Charge transfer with four strictly correlated electrons on 8 sites of a triangular lattice

A finite lattice model has four electrons, at most one per site. Along two unit vectors at 60°, the sites are A (2,0), B (3,0), C (3,1), D (0,3), E (10,0), F (8,2), G (8,3), H (7,4):

   A B             E
      C
                 F
  D               G
                 H

The Coulomb pair energy 120/r is rounded to w = 120, 69, 60, 45, 40, 33, 22, 20, 19, 18, 17, 17, 17, 16, 15, 15, 15, 14 at squared distances r² = 1, 3, 4, 7, 9, 13, 31, 37, 39, 43, 48, 49, 52, 57, 61, 63, 64, 79. For 0 ≤ x ≤ 0.7 the mean occupations are ρ = A 0.4, B 0.5, C 0.3 + x, D 0.1 + x, E 1 − x, F 0.7 − x, G 0.6, H 0.4. A plan is a mixture of configurations (lists of occupied sites) with these means, and V(x) is the least mean repulsion of any plan.

The pair energies are
    B   C  D  E  F   G   H
A 120  69 45 15 17  15  15
B     120 40 17 19  17  17
C         45 18 22  19  20
D            14 16  15  16
E               60  45  33
F                  120  69
G                      120

Lower bounds. For a potential u on the sites, let c be the least of repulsion minus summed u over the 70 configurations. Averaging over a plan gives V(x) ≥ c + Σ u_i ρ_i(x), a line of slope u_C + u_D − u_E − u_F. Each u below is optimal at the stated x, and a configuration that attains c is in brackets.
1. At x = 0, u = (27, 33, 39, 0, 51, 130, 114, 51) has c = 181 − 231 = −50 (ACEG) and Σuρ = 269.8 − 142x, so V ≥ 219.8 − 142x.
2. At x = 0.7, u = (64, 112, 123, 40, 0, 42, 88, 90) has c = 208 − 315 = −107 (ACDG) and Σuρ = 240.7 + 121x, so V ≥ 133.7 + 121x.
3. Lines 1 and 2 cross at x ≈ 0.33, where u = (25, 80, 88, 0, 37, 77, 59, 48) has c = 181 − 209 = −28 (ACEG) and Σuρ = 221.9 − 26x, so V ≥ 193.9 − 26x.
4. Lines 1 and 3 cross at x ≈ 0.22, where u = (26, 81, 88, 0, 38, 117, 99, 49) has c = 181 − 251 = −70 (ACEG) and Σuρ = 276.2 − 67x, so V ≥ 206.2 − 67x.
5. Lines 2 and 3 cross at x ≈ 0.41, where u = (45, 100, 108, 20, 0, 40, 88, 77) has c = 181 − 241 = −60 (ACEG) and Σuρ = 214 + 88x, so V ≥ 154 + 88x.
6. Lines 1 and 4 cross at x ≈ 0.18, where u = (26, 32, 39, 0, 38, 117, 99, 49) has c = 181 − 202 = −21 (ACEG) and Σuρ = 237 − 116x, so V ≥ 216 − 116x.
7. Lines 2 and 5 cross at x ≈ 0.62, where u = (52, 100, 111, 28, 0, 42, 52, 42) has c = 208 − 243 = −35 (ACDG) and Σuρ = 184.3 + 97x, so V ≥ 149.3 + 97x.
8. Lines 1 and 6 cross at x ≈ 0.15, where u = (26, 32, 39, 0, 50, 129, 111, 49) has c = 181 − 226 = −45 (ACEG) and Σuρ = 264.6 − 140x, so V ≥ 219.6 − 140x.
9. Lines 5 and 7 cross at x ≈ 0.52, where u = (52, 100, 110, 27, 0, 42, 88, 77) has c = 208 − 277 = −69 (ACDG) and Σuρ = 219.5 + 95x, so V ≥ 150.5 + 95x.

Upper bounds. At both ends, and wherever the highest line changes, a plan attains it:
x = 0: 0.4 BEFH + 0.2 ACEG + 0.2 AEFG + 0.1 BDEG + 0.1 CEFG costs 0.4·215 + 0.2·181 + 0.2·272 + 0.1·148 + 0.1·284 = 219.8.
Lines 1 and 8, x = 0.2/2 = 0.1: 0.3 ACEG + 0.3 BEFH + 0.1 AEFH + 0.1 BDEG + 0.1 BDFG + 0.1 CEFG costs 0.3·181 + 0.3·215 + 0.1·209 + 0.1·148 + 0.1·227 + 0.1·284 = 205.6.
Lines 8 and 6, x = 3.6/24 = 0.15: 0.35 ACEG + 0.25 BEFH + 0.15 BDFG + 0.1 BDEG + 0.1 CEFH + 0.05 AEFH costs 0.35·181 + 0.25·215 + 0.15·227 + 0.1·148 + 0.1·222 + 0.05·209 = 198.6.
Lines 6 and 4, x = 9.8/49 = 0.2: 0.4 ACEG + 0.2 BEFH + 0.1 BDEG + 0.1 BDFG + 0.1 BDFH + 0.1 CEFH costs 0.4·181 + 0.2·215 + 0.1·148 + 0.1·227 + 0.1·177 + 0.1·222 = 192.8.
Lines 4 and 3, x = 12.3/41 = 0.3: 0.4 ACEG + 0.3 BDFH + 0.1 BCEG + 0.1 BDEG + 0.1 CEFH costs 0.4·181 + 0.3·177 + 0.1·236 + 0.1·148 + 0.1·222 = 186.1.
Lines 3 and 5, x = 39.9/114 = 0.35: 0.35 ACEG + 0.35 BDFH + 0.15 BCEG + 0.1 CDEG + 0.05 ACEH costs 0.35·181 + 0.35·177 + 0.15·236 + 0.1·156 + 0.05·170 = 184.8.
Lines 5 and 9, x = 3.5/7 = 0.5: 0.3 BCDG + 0.2 ACEG + 0.2 ACEH + 0.2 BDFH + 0.1 CDEG costs 0.3·256 + 0.2·181 + 0.2·170 + 0.2·177 + 0.1·156 = 198.
Lines 9 and 7, x = 1.2/2 = 0.6: 0.4 BCDG + 0.3 ACEH + 0.1 ACDG + 0.1 BDFH + 0.1 CDEG costs 0.4·256 + 0.3·170 + 0.1·208 + 0.1·177 + 0.1·156 = 207.5.
Lines 7 and 2, x = 15.6/24 = 0.65: 0.45 BCDG + 0.25 ACEH + 0.15 ACDG + 0.1 CDEH + 0.05 BDFH costs 0.45·256 + 0.25·170 + 0.15·208 + 0.1·146 + 0.05·177 = 212.35.
x = 0.7: 0.5 BCDG + 0.2 ACEH + 0.1 ACDG + 0.1 ACDH + 0.1 CDEH costs 0.5·256 + 0.2·170 + 0.1·208 + 0.1·210 + 0.1·146 = 218.4.
Mixing neighbouring plans attains it in between, so V is exact throughout. Its greatest sag below its end-to-end chord is 34.3, and relative to that the largest gap was 35% with 2 lines, 20% with 3 or 4, 2.7% with 5, 2.4% with 6 and 0.45% with 7 or 8.

At a kink two potentials are optimal, so their difference stops a combination of counts n from fluctuating:
x | slope | in every optimal plan
0.1 | −142 → −140 | n(CD) − n(H) − 2n(G) = −1, and also n(CDH) = 1
0.15 | −140 → −116 | n(EFG) = 2
0.2 | −116 → −67 | n(BC) = 1
0.3 | −67 → −26 | n(CD) − 39n(FG) = −38
0.35 | −26 → 88 | 3n(GH) − 19n(EF) = −16
0.5 | 88 → 95 | 7n(AD) + 2n(CF) = 9
0.6 | 95 → 97 | n(CD) − 35n(H) − 36n(G) = −34, and also n(CDH) = 2
0.65 | 97 → 121 | 3n(H) + 2n(G) − n(EF) = 2, and also n(EFG) = 1
For any bias b between −26 and 88, V(x) − bx is least at x = 0.35.